Ground state of a quantum tree with four Dirichlet ends

The wires are AB, AC, AD, DE, DF, EG, HJ, BO, BO, HO of length 1; GH, GI, IK, IL, EO of length 3. On each, the Hamiltonian is −d²/dx². At an end marked O, ψ = 0. At the vertices A to L, ψ is continuous and its outgoing slopes add up to zero. Bound the lowest level λ₁.

Bounds are rounded outwards (lower ones down, upper ones up), and the tabulated energies are rounded up. Gaps come from the printed bounds.

The total length is 25, and cutting AC, DF, GI, HJ, IK or IL would isolate a part from O, so rearrangement onto an interval with one free end gives λ₁ ≥ π²/2500 ≥ 0.00394.

The torsion function w solves −w″ = 1. Its vertex values, named after the vertices, obey Σ(own − neighbour's)/ℓ = Σℓ/2, summed over a vertex's wires, of lengths ℓ:

6A − 2B − 2C − 2D = 3
−2A + 6B = 3
−2A + 2C = 1
−2A + 6D − 2E − 2F = 3
−6D + 14E − 6G = 15
−2D + 2F = 1
−6E + 10G − 2H − 2I = 21
−2G + 14H − 6J = 15
−2G + 6I − 2K − 2L = 27
−2H + 2J = 1
−2I + 2K = 9
−2I + 2L = 9

So (A, B, C, D, E, F, G, H, I, J, K, L) = (906, 345, 949, 1295, 1512, 1338, 2018, 698, 3953, 741, 4340, 4340)/86.

wire | ℓ | w, with x from the first end | maximum | ∫w | ∫w²
AB | 1 | 453/43 − 259x/43 − x²/2 | 453/43 at A | 7.4 | 57.7
AC | 1 | 453/43 + x − x²/2 | 11.03 at C | 10.9 | 118.1
AD | 1 | 453/43 + 216x/43 − x²/2 | 15.06 at D | 12.9 | 167.6
DE | 1 | 1295/86 + 130x/43 − x²/2 | 756/43 at E | 16.4 | 269.6
DF | 1 | 1295/86 + x − x²/2 | 669/43 at F | 15.4 | 236.9
EG | 1 | 756/43 + 549x/86 − x²/2 | 1009/43 at G | 20.6 | 427.5
GH | 3 | 1009/43 − 311x/86 − x²/2 | 1009/43 at G | 49.6 | 880.0
GI | 3 | 1009/43 + 9x − x²/2 | 45.97 at I | 4575/43 | 3900.2
HJ | 1 | 349/43 + x − x²/2 | 8.616 at J | 8.4 | 71.4
IK | 3 | 3953/86 + 3x − x²/2 | 2170/43 at K | 146.9 | 7198.1
IL | 3 | 3953/86 + 3x − x²/2 | 2170/43 at L | 146.9 | 7198.1
BO | 1 | 345/86 − 151x/43 − x²/2 | 4.012 at B | 2.1 | 5.7
BO | 1 | 345/86 − 151x/43 − x²/2 | 4.012 at B | 2.1 | 5.7
EO | 3 | 756/43 − 375x/86 − x²/2 | 756/43 at E | 28.6 | 350.7
HO | 1 | 349/43 − 655x/86 − x²/2 | 349/43 at H | 4.1 | 22.6

For a positive function, the least value of −w″/w is a lower bound (Barta), so λ₁ ≥ 1/max w ≥ 0.01981. As a trial state, w gives λ₁ ≤ ∫w/∫w² ≈ 578.7/20910, at most 0.02768.

A bound on λ₂ comes from the trace of the Green function. Between vertices it is the inverse R of the conductance matrix, and 86R has the lower triangle

A: 93
B: 31 39
C: 93 31 179
D: 69 23 69 115
E: 45 15 45 75 105
F: 69 23 69 115 75 201
G: 36 12 36 60 84 60 136
H: 9 3 9 15 21 15 34 73
I: 36 12 36 60 84 60 136 34 394
J: 9 3 9 15 21 15 34 73 34 159
K: 36 12 36 60 84 60 136 34 394 34 652
L: 36 12 36 60 84 60 136 34 394 34 394 652

Setting ψ = 0 at all vertices lowers no level, and reduces Σ1/λₙ by T = Σℓ(Rᵤᵤ + Rᵤᵥ + Rᵥᵥ)/3 = (163 + 365 + 277 + 295 + 431 + 325 + 729 + 1998 + 305 + 4320 + 4320 + 39 + 39 + 315 + 73)/258 = 6997/129. It leaves the lowest levels π²/9 and π²/9. So 1/λ₁ ≤ T + 9/π², or λ₁ ≥ 0.01813, and 1/λ₂ ≤ T + 18/π² − 1/0.02768, or λ₂ ≥ 0.0501.

The energy of w is 578.7/20910 ≈ 0.027676, and its variance is 25/20910 − 0.027676² ≈ 0.0004296. Temple's bound is 0.027676 − 0.0004296/(0.0501 − 0.027676), so λ₁ ≥ 0.00851, no better than Barta's 0.01981. Each further step solves −v″ = w and replaces w by v. The table gives its energy and variance, and Temple's bound both with λ₂ ≥ 0.0501 and with λ₂ ≥ 0.161, which an exact count of levels proves.

step | upper | variance | lower, with 0.0501 | with 0.161 | smaller gap/upper | time so far
1 | 0.02768 | 0.0004296 | 0.00851 | 0.02445 | 12% | <1 ms
2 | 0.025673 | 6.82×10⁻⁶ | 0.025393 | 0.025622 | 0.20% | 2 ms
3 | 0.02562435 | 1.7×10⁻⁷ | 0.0256174 | 0.0256230 | 0.0053% | 4 ms
4 | 0.0256231325 | 4.272×10⁻⁹ | 0.025622957 | 0.025623100 | 0.00013% | 6 ms